Relaxation rate of a facilitated spin chain with a softened constraint

In equilibrium the sites of an infinite chain independently hold 0 or 1, with probabilities 2/3 and 1/3. Site i is redrawn at rate 1 if at least one of the sets {i − 1, i + 1} and {i − 1, i + 2} holds only 1's, and at rate 1/10 otherwise. Bound the generator's gap Δ.

All bounds are rounded outwards (lower ones down, upper ones up). The percentage width comes from the printed bounds, as does the percentage after “at least”, which is rounded down.

Minus the generator is H = Σhᵢ, where hᵢ = g(1 − average over site i), and the rate g depends on the context, which is written with a dot for that site. Comparison with independent sites gives Δ ≥ 1/10.

On 2 free sites (in parentheses) between fixed ones, the nonzero blocks of H are
0(00,01,10,11)00: [[2,−1,−1,0], [−2,3,0,−1], [−2,0,3,−1], [0,−2,−2,4]]/30, eigenvalues 0, 1/10 (×2), 1/5
0(00,01,10,11)01 (and 3 more with this spectrum): [[2,−1,−1,0], [−2,3,0,−1], [−2,0,12,−10], [0,−2,−20,22]]/30, characteristic polynomial x(10x − 1)(50x² − 60x + 7), eigenvalues 0, 1/10, (6 − √22)/10, (6 + √22)/10
1(00,01,10,11)01: [[2,−1,−1,0], [−2,12,0,−10], [−2,0,12,−10], [0,−20,−20,40]]/30, characteristic polynomial x(5x − 2)(5x² − 9x + 1), eigenvalues 0, (9 − √61)/10, 2/5, (9 + √61)/10
1(00,01,10,11)10 (and 1 more with this spectrum): [[11,−1,−10,0], [−2,12,0,−10], [−20,0,30,−10], [0,−20,−20,40]]/30, characteristic polynomial x(x − 1)(10x² − 21x + 5), eigenvalues 0, (21 − √241)/20, 1, (21 + √241)/20

On 3 free sites, the slowest blocks of H are
0(000,001,010,011,100,101,110,111)00: [[3,−1,−1,0,−1,0,0,0], [−2,4,0,−1,0,−1,0,0], [−2,0,4,−1,0,0,−1,0], [0,−2,−2,5,0,0,0,−1], [−2,0,0,0,4,−1,−1,0], [0,−2,0,0,−2,14,0,−10], [0,0,−2,0,−2,0,5,−1], [0,0,0,−2,0,−20,−2,24]]/30, characteristic polynomial x(10x − 1)²(5x − 1)²(250x³ − 375x² + 110x − 8), eigenvalues 0, 1/10 (×2), 0.113, 1/5 (×2), 0.249, …
0(000,001,010,011,100,101,110,111)01: [[3,−1,−1,0,−1,0,0,0], [−2,4,0,−1,0,−1,0,0], [−2,0,13,−10,0,0,−1,0], [0,−2,−20,23,0,0,0,−1], [−2,0,0,0,4,−1,−1,0], [0,−2,0,0,−2,14,0,−10], [0,0,−2,0,−2,0,14,−10], [0,0,0,−2,0,−20,−20,42]]/30, eigenvalues 0, 1/10, 0.113, 0.145, 0.220, …

A short certificate, checked exactly, is M = 0.4{h₁,h₂} + 0.6{h₂,h₃} + {h₁,h₃} + ΣᵢΣ_P aᵢ(P) g(P) Pᵢ ≥ 0, where h = Σg(P) P, with one projector P for each context:
context | g | a₁, a₂, a₃ | g − Σa
0·00, 0·01, 0·10 | 1/10 | 0, 0, 0 | 0.1
0·11 | 1/10 | 0.01, −0.01, 0 | 0.1
1·00 | 1/10 | −0.01, 0, 0.01 | 0.1
1·01 | 1 | 0.3, 0.35, 0.25 | 0.1
1·10 | 1 | 0.11, 0.45, 0.34 | 0.1
1·11 | 1 | 0.13, 0.4, 0.37 | 0.1
The anticommutators have total weight 1 at each distance up to 2, as in H², and farther terms commute and have products ≥ 0. So the translates of M add up to at most H² − 0.1H, and Δ ≥ 0.1.

Upper bounds. A test function Σₓe^(ikx)uₓ gives Δ ≤ f/S, its Dirichlet form over its variance, per site. Below, [w] is 1 where the string w occurs and 0 elsewhere. For u = [000] at k = 0, f sums probability × rate × |change|² over one direction of each move that contributes: 00(1→0)00 16/243 × 1/15 × 9; 00(1→0)01 8/243 × 1/15 × 4; 00(1→0)1 4/81 × 1/15 × 1; 10(1→0)00 8/243 × 1/15 × 4; 10(1→0)01 4/243 × 1/15 × 1; 1(1→0)00 4/81 × 1/15 × 1. S is the Fourier sum of the covariances at all distances, and both come from unrounded values. The best few distinct bounds from each length of string, with k the best multiple of π/2 or π/3 for each u:
u | mean | covariance at distance 0, 1, … | k | S | f | Δ ≤
[0] | 2/3 | 2/9 | 0 | 2/9 | 8/135 | 4/15
[00] | 4/9 | 20/81, 8/81 | 0 | 4/9 | 26/405 | 13/90
[01] | 2/9 | 14/81, −4/81 | π | 22/81 | 22/405 | 1/5
[000] | 8/27 | 152/729, 80/729, 32/729 | 0 | 376/729 | 236/3645 | 59/470
[001] | 4/27 | 92/729, −16/729, −16/729 | π/2 | 124/729 | 142/3645 | 71/310
[0000] | 16/81 | 1040/6561, 608/6561, 320/6561, 128/6561 | 0 | 3152/6561 | 448/6561 | 28/197
[00000] | 32/243 | 0.114, 0.0704, 0.0412, 0.0217, … | 0 | 0.398 | 0.0640 | 0.161
[000000] | 64/729 | 0.0801, 0.0508, 0.0313, 0.0183, … | 0 | 0.308 | 0.0558 | 0.182
Optimizing u on 2, 3, 7, 9 sites (2, 4, 64, 256 parameters, 0.4 s) gives Δ ≤ 0.1443, 0.1220, 0.119117, 0.119117 at k = 0.

Lower bounds. Let εₘ be the least nonzero level of m consecutive terms with the worst fixed boundary. Terms more than 2 apart commute, so their products are ≥ 0, and ‖h‖ ≤ 1. Squaring the block and adding its translates, as Knabe did, then gives Δ ≥ (mεₘ − 2²)/(m − 2), which no length below makes positive. More flexibly, a semidefinite program makes Σᵢⱼhᵢhⱼ/(m − |i − j|) − γΣhᵢ/m + Y⊗1 − 1⊗Y ≥ 0 on the block, where Y acts on the excited states of m − 1 terms, within each class of strings that they connect. Over all translates Y cancels and only distant products are missing, so H² ≥ γH and Δ ≥ γ.
m | largest matrix | εₘ ≥ | that boundary | unknowns in Y | γ | seconds
3 | 8 | 1/10 | 0…00 | 48 | 0.1144 | 0.04
4 | 16 | 1/10 | 0…00 | 224 | 0.11885 | 0.07
5 | 32 | 1/10 | 0…00 | 960 | 0.119089 | 0.4
6 | 64 | 1/10 | 0…00 | 3968 | 0.119113 | 11
7 | 128 | 0.099999 | 0…00 | – | not run | 0.06
8 | 256 | 0.099999 | 0…00 | – | not run | 0.3

What mattered at m = 5. Each version of that inequality is limited by a worst block state (uncertified), whose products at distance 0, 1, … add up to about the best γ, in units of its energy. With Y = 0 it has 67, ≈0, ≈0, ≈0, 33% of its energy on successive terms (averaged over degenerate states), whereas Y forces equal shares.
version | % of its energy in the leading contexts | products by distance | γ
Y = 0 | 0·00: 52, 0·01: 15, 0·10: 15, 1·00: 11, the rest: 7 | 0.1000, ≈0, ≈0, ≈0, ≈0 | 0.0999
no products beyond distance 2 | 0·00: 54, 0·01: 23, 1·00: 11, 0·10: 7, the rest: 5 | 0.121, −0.003, −0.002 | 0.1160
full | 0·00: 58, 0·01: 21, 1·00: 9, 0·10: 7, the rest: 5 | 0.121, −0.003, −0.002, 0.002, 0.0002 | 0.119089

So 0.119113 ≤ Δ ≤ 0.119117, a width of 0.0034% of the upper bound. The level ε₈ ≤ 0.100001, with 67, ≈0, ≈0, ≈0, ≈0, ≈0, ≈0, 33% of its energy on successive terms (averaged over its degenerate states), lies at least 16% below Δ: the ends put it inside the bulk gap.